Sturmian bounds for H₇⁶⁺ as a piece of the simple cubic lattice

Nuclei 1–7, each of charge 1, are fixed at (0,0,0), (0,1,0), (0,1,1), (1,0,0), (1,0,1), (1,1,1) and (1,1,2). An electron in ℝ³, at distances r₁, …, r₇ from them, has H = −½Δ − 1/r₁ − … − 1/r₇ in atomic units. We enclose its ground energy E.

Bounds are rounded outwards (lower ones down, upper ones up), and the ratios Mv/v up for E's lower bound and down for its upper one. Gaps and percentages of −E come from the printed bounds.

The point group Cs makes the sites within {2,4} and {3,5} equivalent. The table gives the distances Rᵢⱼ, the potential of the other charges Zⱼ, and ⟨H⟩ (rounded up) in each nucleus's own 1s orbital. Distances, overlaps and matrices are shown rounded, but used unrounded.
site | to 1 | to 2 | to 3 | to 4 | to 5 | to 6 | to 7 | Σ Zⱼ/Rᵢⱼ | 1s energy
1 | 0 | 1 | 1.41 | 1 | 1.41 | 1.73 | 2.45 | 4.40 | −4.09
2 | 1 | 0 | 1 | 1.41 | 1.73 | 1.41 | 2.24 | 4.44 | −4.12
3 | 1.41 | 1 | 0 | 1.73 | 1.41 | 1 | 1.41 | 4.70 | −4.30
6 | 1.73 | 1.41 | 1 | 1.41 | 1 | 0 | 1 | 4.99 | −4.42
7 | 2.45 | 2.24 | 1.41 | 2.24 | 1.41 | 1 | 0 | 3.72 | −3.70
Site 6 gives E ≤ −4.42, and merging all 7 units of charge gives E ≥ −24.5.

In the inner product of −½Δ + k²/2, k/rᵢ = Σₙ Pᵢₙ/n, where Pᵢₙ projects on the n² Sturmians of shell n about site i (hydrogen orbitals, all with exponent k). So H ≥ −k²/2 exactly when K = Σ ZᵢPᵢₙ/n is at most k (Birman–Schwinger). Past shell N, replacing 1/n by 1/(N+1) raises K and gives a lower bound on E, while replacing it by 0 gives an upper bound. As Σₙ Pᵢₙ = 1, either leaves a finite matrix.

For N = 1, K ≤ 3.5 + ½Σ ZᵢPᵢ₁, and that sum's nonzero eigenvalues are those of Mᵢⱼ = S(Rᵢⱼ)Zⱼ, with the overlap S(R) = (1+kR)e^(−kR). For a positive v, the top one lies between the least and greatest (Mv)ᵢ/vᵢ (Collatz–Wielandt). At k = 4.2, S(1) = 0.078, S(1.41) = 0.018, S(1.73) = 0.0057, S(2.24) = 0.00087 and the rest are under 0.0005. Here are M, with its columns summed over equivalent sites, and a v:
M | 1 | 2,4 | 3,5 | 6 | 7 | v | Mv/v
1 | 1 | 0.156 | 0.037 | 0.006 | <0.001 | 1 | 1.199
2 | 0.078 | 1.018 | 0.084 | 0.018 | 0.001 | 1 | 1.200
3 | 0.018 | 0.084 | 1.018 | 0.078 | 0.018 | 1 | 1.217
6 | 0.006 | 0.037 | 0.156 | 1 | 0.078 | 1 | 1.277
7 | <0.001 | 0.002 | 0.037 | 0.078 | 1 | 1 | 1.117
So K ≤ 3.5 + 1.277/2 ≤ 4.2, and E ≥ −8.82.
For the upper bound, K ≥ Σ ZᵢPᵢ₁. At k = 2.2, S(1) = 0.355, S(1.41) = 0.183, S(1.73) = 0.106, S(2.24) = 0.043 and S(2.45) = 0.029. Here are M, with its columns summed over equivalent sites, and a v:
M | 1 | 2,4 | 3,5 | 6 | 7 | v | Mv/v
1 | 1 | 0.709 | 0.366 | 0.106 | 0.029 | 3 | 2.201
2 | 0.355 | 1.183 | 0.461 | 0.183 | 0.043 | 3 | 2.210
3 | 0.183 | 0.461 | 1.183 | 0.355 | 0.183 | 3 | 2.303
6 | 0.106 | 0.366 | 0.709 | 1 | 0.355 | 3 | 2.418
7 | 0.029 | 0.086 | 0.366 | 0.355 | 1 | 2 | 2.254
So K reaches 2.201 ≥ 2.2, and E ≤ −2.42.

More shells, with k tuned, give these bounds in interval arithmetic. Only functions invariant under Cs are needed, as the ground state is positive.
N | functions | tail 7/(N+1) | lower | upper | gap/(−E) | time
1 | 5 | 7/2 | −8.47 | −2.50 | 106% | 30 ms
2 | 22 | 7/3 | −6.07 | −4.11 | 35% | 20 ms
3 | 58 | 7/4 | −5.74 | −5.17 | 10% | 30 ms
4 | 120 | 7/5 | −5.68 | −5.54 | 2.5% | 40 ms
6 | 350 | 1 | −5.658 | −5.633 | 0.44% | 0.1 s
8 | 768 | 7/9 | −5.654 | −5.642 | 0.21% | 0.7 s
11 | 1870 | 7/12 | −5.6512 | −5.6466 | 0.081% | 3.9 s
From N = 6 to 11 the gap falls like N^−2.8. The upper bound passes site 6's −4.42 by N = 3. An uncertified Ritz calculation in 337 Gaussians gives −5.6494.

A cut only misprices the weight beyond it. Here, uncertified, are the N = 11 trial state's weights ⟨Pᵢₙ⟩ in percent, the Gaussians' ⟨1/rᵢ⟩ = −∂E/∂Zᵢ, and the same derivative of the N = 2 lower bound.
site | n=1 | 2 | 3 | 4 | 5 | n>5 | ⟨1/rᵢ⟩ | at N=2
1 | 12.7 | 31.1 | 34.7 | 15.8 | 3.4 | 2.3 | 0.933 | 1.18
2 | 14.2 | 33.4 | 34.7 | 13.6 | 2.3 | 1.8 | 0.971 | 1.20
3 | 21.2 | 39.6 | 29.9 | 7.0 | 1.0 | 1.3 | 1.11 | 1.29
6 | 27.6 | 40.7 | 24.4 | 5.4 | 0.8 | 1.1 | 1.20 | 1.40
7 | 4.2 | 17.3 | 34.0 | 28.9 | 10.8 | 4.8 | 0.714 | 0.971
So ⟨−½Δ⟩ ≈ −5.649 + 0.933 + 2×0.971 + 2×1.11 + 1.20 + 0.714 ≈ 1.4. Cutting only some sites from 8 shells to 2 drops the lower bound from −5.654 to −5.768 for {7} (2.0% of −E), −5.745 for {2,4} (1.6%), −5.708 for {1} (0.96%), −5.702 for {3,5} (0.85%) and −5.673 for {6} (0.34%).

Changing the charge of {6}, at N = 8:
charge | E
0.25 | [−4.857, −4.846]
0.5 | [−5.1019, −5.0920]
0.75 | [−5.3658, −5.3559]
1 | [−5.654, −5.642]
1.25 | [−5.971, −5.958]
1.5 | [−6.327, −6.309]
E is concave in it, with slope −⟨1/r₆⟩. So the chords from 1 to 0.75 and 1.25 prove 1.1 ≤ ⟨1/r₆⟩ ≤ 1.32.